Three bosons in a quartic double well, in one dimension

Three bosons (ħ = m = 1) move in the continuum on the whole line, in the potential v(x) = 0.02x⁴ − 0.16x². They have the Rydberg-dressed repulsion w(r) = 2/[1 + (r/2)⁶]. E is the lowest level, and E′ the second level.

Bounds, including those on v and orbital energies, are rounded outwards (lower ones down, upper ones up); a tiny safety margin can shift even round values. Gaps come from the printed numbers.

Cutting the line at ±6 with Neumann conditions can only lower E, and v ≥ 20.159 outside. With one, two or three particles out there, their repulsion dropped and the rest bounded as below, the energy is at least 0.297 + 20.159 = 20.456, −0.064 + 2 × 20.159 = 40.254 or 3 × 20.159 = 60.477. So a lower bound for |x| < 6 holds on the whole line, up to 20.456.

Inside the cuts, orbitals 1 to 5 have energies of at least −0.064, 0.129, 0.637, 1.199, 1.856. Dropping w gives E ≥ −3 × 0.064 = −0.192.

A preliminary trial state gives E ≤ 2.05. Bazley's inequality w ≥ P[P(w + c)⁻¹P]⁻¹P − c holds for any projection P and shift c > 0. If P keeps the orbital products with energy under the cutoff 2.05 + 3c, all others stay at or above 2.05, and a finite matrix gives the bound. Projected singly, the pairs in the orbitals (1,1,1), even or odd under exchange, would trade means for harmonic means:
pair | number | ⟨w⟩ | 1/⟨1/(w + 0.5)⟩ − 0.5
(1,1) even | 3 | 1.253 | 0.747
First order is about −0.192 + 3 × 1.253 ≈ 3.567. The cutoff 3.55 keeps 34 states and gives 1.999. The best trial state's main configurations in the first eight orbitals have these uncertified weights.
orbitals | energy | in that matrix's lowest state | in the best trial state
(1,1,1) | −3 × 0.064 = −0.192 | 0.3541 | 0.3637
(1,2,2) | −0.064 + 2 × 0.129 = 0.194 | 0.2374 | 0.2423
(1,1,3) | −2 × 0.064 + 0.637 = 0.509 | 0.2279 | 0.2364
(1,2,4) | −0.064 + 0.129 + 1.199 = 1.264 | 0.0529 | 0.0539
(1,1,5) | −2 × 0.064 + 1.856 = 1.728 | 0.0279 | 0.0244
(3,3,3) | 3 × 0.637 = 1.911 | 0.0323 | 0.0243
(2,3,4) | 0.129 + 0.637 + 1.199 = 1.965 | 0.0279 | 0.0197
all others | – | 0.0396 | 0.0353

Rayleigh–Ritz with walls at ±6 gives upper bounds, and gaps are relative to w's effect, 2.23.
c | cutoff | Neumann states | lower | upper | gap | time
0.5 | 3.55 | 34 | 1.999 | 2.062 | 2.8% | 40 ms
1.5 | 6.55 | 92 | 2.0391 | 2.0429 | 0.17% | 40 ms
3 | 11.05 | 230 | 2.04108 | 2.04174 | 0.030% | 60 ms
7 | 23.05 | 937 | 2.041530 | 2.041543 | 0.00058% | 0.39 s
At the fixed cutoff 11.05, c = 0.15 gives 2.03938, c = 1.5 gives 2.04071, c = 3 gives 2.04108 and c = 3.3 gives only the omitted states' 11.05 − 3 × 3.3 = 1.15. Altogether 2.041530 ≤ E ≤ 2.041543.

The same method encloses the other states.
state | bound without w (inside the cuts) | main orbitals and weight | lower | upper | minus E
second level | 0.001 | (2,2,2), 68% | 2.410734 | 2.410746 | [0.369191, 0.369216]
third level | 0.194 | (2,2,3), 39% | 2.951832 | 2.951853 | [0.910289, 0.910323]

Other repulsions give:
w | E | E′ − E
0.2/[1 + (r/2)⁶] | [0.14518, 0.14520] | [0.27019, 0.27023]
0.5/[1 + (r/2)⁶] | [0.54746, 0.54749] | [0.29563, 0.29568]
1/[1 + (r/2)⁶] | [1.10634, 1.10638] | [0.29425, 0.29432]
3/[1 + (r/2)⁶] | [2.76860, 2.76871] | [0.55523, 0.55547]